An interlayer exciton in a magnetic field

The carriers' planes are d = 1 apart, so v = 1/√(r² + 1). In excitonic units the relative motion in the continuum plane has H = −½∇² + V, with V = −v + 0.125r² for equal masses and zero pseudomomentum in a field B = 1. Enclose E, the lowest level with angular momentum m = 0.

Bounds are rounded outwards (lower ones down, upper ones up), and coefficients so as to lower each tangent and raise the parabola. Gaps and percentages come from the printed numbers.

Near 0, v ≈ 1 − 0.5r², and far out v ≈ 1/r − 0.5/r³. Since V ≥ −1/r, the Coulomb level with no nodes, n = 1/2, gives E ≥ −1²/(2·0.5²) = −2. V is convex in 1/r, so it lies above its tangent at r = 0.74, −0.315 − 0.3118/r. Hence E ≥ −0.315 − 0.3118²/(2·0.5²) ≥ −0.51. V is concave in r², so it lies below the parabola −0.829 + 0.2562r² that touches at r = 1.2. Its frequency is ω = √0.5124, so E ≤ −0.829 + ω ≤ −0.113.

The positive function ψ = (r + 4.8)^(20.16) exp(−4.2r) has
  Hψ/ψ = V − 8.82 + 86.772/(r + 4.8) − 193.1328/(r + 4.8)².
Interval arithmetic shows that this exceeds −0.2 everywhere, so by Barta's theorem E does too.
Some values, each from the unrounded v:
r | r·v | V | tangent | parabola | Hψ/ψ
0.03 | 0.0300 | −0.999 | −10.7 | −0.829 | −0.133
0.1 | 0.0995 | −0.994 | −3.43 | −0.826 | −0.149
0.3 | 0.287 | −0.947 | −1.35 | −0.806 | −0.178
0.5 | 0.447 | −0.863 | −0.939 | −0.765 | −0.187
0.8 | 0.625 | −0.701 | −0.705 | −0.665 | −0.184
1 | 0.707 | −0.582 | −0.627 | −0.573 | −0.183
2 | 0.894 | 0.0528 | −0.471 | 0.196 | −0.183
3 | 0.949 | 0.809 | −0.419 | 1.48 | −0.0611
5 | 0.981 | 2.93 | −0.377 | 5.58 | 0.952

Temple's E ≥ ⟨H⟩ − variance/(ρ − ⟨H⟩) needs a floor ρ under all but one level of m = 0. The tangent at r = 1.5, with n = 3/2, gives 0.673 − 1.42²/(2·1.5²) ≥ 0.2249. Counting nodes in a staircase below V gives ρ = 0.99. The trial φ = (1 + 1.4r)exp(−1.4r) has Hφ = (1.96 − 1.372r)exp(−1.4r) + Vφ, so ⟨H⟩ ≈ 0.3267 − 0.7004 + 0.2126 = −0.1611, the first term being kinetic, with variance 0.0608. Subtracting 0.0608/1.15 gives E ≥ −0.214.

Lehmann's and Ritz's bounds from (1 + αr)exp(−αr), with a geometric sequence of α chosen afresh in each row. The moments (uncertified) are Ritz's, and the variance is that of the mixture with the highest Temple bound. Gaps are relative to the last ⟨v⟩.
functions | first α | ratio | ⟨r⟩ | ⟨v⟩ | variance | lower | upper | gap/⟨v⟩ | seconds, given the α
1 | 1.4 | – | 1.11 | 0.700 | 0.061 | −0.214 | −0.161 | 0.075 | 0.03
2 | 1.7 | 1.3 | 1.10 | 0.700 | 0.0098 | −0.1852 | −0.1767 | 0.012 | 0.03
3 | 2 | 1.2 | 1.08 | 0.703 | 0.0024 | −0.1819 | −0.1798 | 0.0030 | 0.04
5 | 1 | 1.3 | 1.08 | 0.704 | 5.6e-4 | −0.18106 | −0.18067 | 5.5e-4 | 0.05
8 | 1 | 1.2 | 1.08 | 0.704 | 1.5e-4 | −0.180756 | −0.180732 | 3.4e-5 | 0.07
12 | 1 | 1.2 | 1.08 | 0.704 | 1.8e-7 | −0.18073653 | −0.18073637 | 2.3e-7 | 0.1

So −0.18073653 ≤ E ≤ −0.18073637. Half of the variance comes from r < 1.0 with one function, and from r < 3.5 with 12. Relative to ⟨v⟩, the earlier lower bounds fall short of the best upper one by 258% (Coulomb), 47% (tangent) and 2.7% (Barta).

Varying d:
d | tangent | parabola | lower | upper
0.35 | −1.114 | −0.32 | −0.64582 | −0.64580
0.7 | −0.699 | −0.201 | −0.33163 | −0.33160
1 | −0.51 | −0.113 | −0.18074 | −0.18073
1.4 | −0.3477 | −0.0172 | −0.04906 | −0.04900
2.8 | −0.0876 | 0.1804 | 0.17648 | 0.17649